A Delsarte–Yudin test of the axes through the roots of D₆ as a ground state of (1 − r²)⁴ on ℝP⁵

N = 30 undirected axes in ℝ⁶ act as classical particles. Two at an angle θ have the distance r = sin θ. The energy E sums (1 − r²)⁴ over all 435 pairs, and E₀ is its minimum. The candidate is the axes through the vectors in ℝ⁶ with 2 entries ±1 and any others 0, normalized.

Bounds are rounded outwards (lower ones down, upper ones up). Unlike other decimals, differences from a bound (also as percentages) use its printed value.

A vector that shares j nonzero positions with a given one, i of them with the opposite sign, can be chosen in C(2, j) C(j, i) C(4, 2 − j) 2^(2 − j) ways, and the inner product is (j − 2i)/2. Opposite points share an axis, so the counts at ± each inner product are added and halved.

With t = cos²θ, a pair has f(t) = t⁴. The zonal polynomials of ℝP⁵ are P₁ = (6t − 1)/5, P₂ = (80t² − 48t + 3)/35, P₃ = (112t³ − 120t² + 30t − 1)/21, … Decimals are calculated from unrounded values, and then rounded.
t | partners n | f | P₁ | P₂ | P₃
0 | 13 | 0 | −1/5 | 3/35 | −1/21
1/4 | 16 | 1/256 | 1/10 | −4/35 | 1/28
So E/N = ½ Σ n f = 1/32. The candidate's structure factors S_k = 1 + Σ n P_k are S₁ = 0, S₂ = 2/7, S₃ = 20/21, so it's a 1-design. Any configuration's S_k are sums of squares, and for h = Σ c_k P_k,
2E/N = 30c₀ − h(1) + Σ n (f − h) + Σ_(k≥1) c_k S_k.
A bound needs h ≤ f and c₁, c₂, … ≥ 0.

Interpolating f at its own 0, 1/4, 1/4 gives Newton coefficients 0, 1/64, 3/16, and h = 5/768 + (13/192) P₁ + (21/256) P₂. It proves E₀/N ≥ 0.0195, and misses the candidate by (c₂S₂)/2 ≈ 0.012.

In an ideal 2-design, the 29 partners would have Σt = 4, Σt² = 7/8. Radau quadrature puts them at 0 and the root of 32t − 7, with weights 10.71, 18.29. The divided differences of f at 0, 7/32, 7/32 are
order 0: 0, 2401/1048576, 2401/1048576
order 1: 343/32768, 343/8192
order 2: 147/1024
Newton's products expand as
t = 1/6 + (5/6) P₁
t(t − 7/32) = 5/192 + (61/192) P₁ + (7/16) P₂
So h = 539/98304 + (5341/98304) P₁ + (1029/16384) P₂. The slack f − h = (1/16)t(t − 7/32)²(7 + 16t) is nonnegative on [0, 1). Hence E₀/N ≥ (30c₀ − h(1))/2 = (30 × 539/98304 − 2009/16384)/2, and
0.0209 ≤ E₀/N ≤ 0.0313.

These bounds differ by 0.0104, which is 33% of the upper bound. Of the slack, 13.0% comes from t = 1/4 and 87.0% from S₂. The candidate is not a ground state: numerical descent reaches a verified E/N ≤ 0.0246, which is below the candidate's E/N by 0.00665, or 64% of the gap. So 0.0209 ≤ E₀/N ≤ 0.0246.

Lower degrees give 0.005 (degree 1, contacts at 0.138).